Freezing one spin at a time: a lower bound for a seven-site cluster with nine bonds in the Hubbard model

The seven sites have one orbital each, and the nine bonds are 1–2–…–7, 1–6, 2–7 and 3–5. The Hamiltonian is H = −t Σ hᵢⱼ + U Σ nᵢ↑nᵢ↓, where hᵢⱼ = Σσ (c†ᵢσ cⱼσ + h.c.) hops along a bond. Here t = −1 and U = 3, so energies are in units of |t|.

We bound E₀, the lowest energy of this finite lattice model with six electrons, from below using only 7×7 matrices.

Bounds are rounded outwards (lower ones down, upper ones up), unless marked “about”. Gaps and percentages come from the printed numbers.

The one-electron levels are −2.226, −1.618, −0.910, 0, 0.618, 1.494 and 2.643, so six free electrons close a shell below a gap of 0.910. Minimizing the one-body part and the interaction separately gives about −9.51. From above, the best determinant found, with Sᶻ = 1, gives −5.681 and a Lanczos vector of spin 1 over 1225 determinants gives E₀ ≤ −6.184, a correlation energy of 0.503.

Every multiplet has a state with three electrons of each spin. Write H = H↑ + H↓, where H↑ has the up spins' one-body terms and half of the interaction. The down electrons don't move in H↑ (a Falicov–Kimball model), so its minimum is found by freezing them on three sites, raising those by 1.5, and filling the lowest three levels. H↓ has the same minimum. There are 35 patterns, in 15 symmetry classes, and all were bounded in interval arithmetic in <0.01 s. These are the lowest eight and the highest two. A bond is cut if just one of its ends holds a frozen electron.

frozen on | equivalent patterns | bonds cut | moving electrons there | energy ≥
{1, 2, 7} | 2 | 3 | 0.57 | −3.6550
{1, 2, 6} | 2 | 4 | 0.56 | −3.5816
{1, 3, 7} | 2 | 7 | 0.60 | −3.5506
{1, 2, 5} | 4 | 6 | 0.68 | −3.3841
{1, 2, 3} | 4 | 4 | 0.71 | −3.3516
{1, 4, 7} | 1 | 6 | 0.76 | −3.3191
{1, 2, 4} | 4 | 5 | 0.65 | −3.3106
{1, 3, 5} | 2 | 6 | 0.66 | −3.2968
{3, 4, 5} | 1 | 2 | 0.41 | −2.9073
{2, 3, 5} | 2 | 5 | 1.05 | −2.8722

With {1, 2, 7} frozen, the filled levels are −1.702, −1.326 and −0.627, and the next is 1.233. Before rounding, the filled levels add up to the table's first energy, so E₀ ≥ 2×(−3.6550) = −7.3100. That closes 66% of the distance from −9.51 to the upper bound and leaves 224% of the correlation energy.

Nothing yet makes the frozen and the moving electrons share one density, as the two spins do at Sᶻ = 0 in any multiplet. Adding Σ wᵢ(nᵢ↑ − nᵢ↓) to H↑ and subtracting it from H↓ leaves H unchanged, and keeps the halves mirror images. A moving electron now pays wᵢ and a frozen one −wᵢ. The table gives mean densities per spin and site for the pattern above, each rounded on its own, and tuned values of w, with w₁ = 0.

equivalent sites | frozen | moving | trial state | w
1, 7 | 1 | 0.17 | 0.46 | 0
2, 6 | 1/2 | 0.39 | 0.41 | 0.05
3, 5 | 0 | 0.60 | 0.43 | 0.14
4 | 0 | 0.69 | 0.40 | 0.25

lowest patterns now | bonds cut | filled levels' sum ≥ | Σw over the pattern | energy ≥
{1, 3, 7} | 7 | −3.1920 | 0.14 | −3.3320
{1, 2, 7} | 3 | −3.2793 | 0.05 | −3.3293
{1, 2, 6} | 4 | −3.2244 | 0.1 | −3.3244
{3, 4, 5} | 2 | −2.7934 | 0.53 | −3.3234
{1, 2, 4} | 5 | −2.9999 | 0.3 | −3.2999
{2, 4, 5} | 6 | −2.8157 | 0.44 | −3.2557

So E₀ ≥ 2×(−3.3320) = −6.6640, and the gap shrinks by 57%, to 95% of the correlation energy. For other U and electron numbers N the same steps give:

U | N | a lowest pattern at w = 0 | bonds cut | E₀ ≥ | with tuned w | E₀ ≤ (determinant)
−4 | 6 | {2, 4, 6} | 8 | −17.107 | −16.948 | −15.607
0.5 | 6 | {1, 2, 7} | 3 | −9.079 | −8.828 | −8.797
2 | 6 | {1, 2, 7} | 3 | −7.936 | −7.243 | −6.692
4 | 6 | {1, 2, 7} | 3 | −6.801 | −6.218 | −4.929
8 | 6 | {1, 2, 7} | 3 | −5.661 | −5.270 | −3.523
16 | 6 | {1, 2, 7} | 3 | −4.990 | −4.702 | −2.782
3 | 2 | {4} | 2 | −4.395 | −4.130 | −3.933
3 | 4 | {1, 4} | 4 | −7.219 | −6.509 | −5.994
3 | 8 | {2, 3, 5, 6} | 6 | −4.468 | −3.871 | −2.897
3 | 10 | {1, 2, 3, 4, 5} | 3 | 1.667 | 1.884 | 2.475
3 | 12 | {1, 2, 3, 4, 5, 6} | 2 | 9.881 | 10.005 | 10.173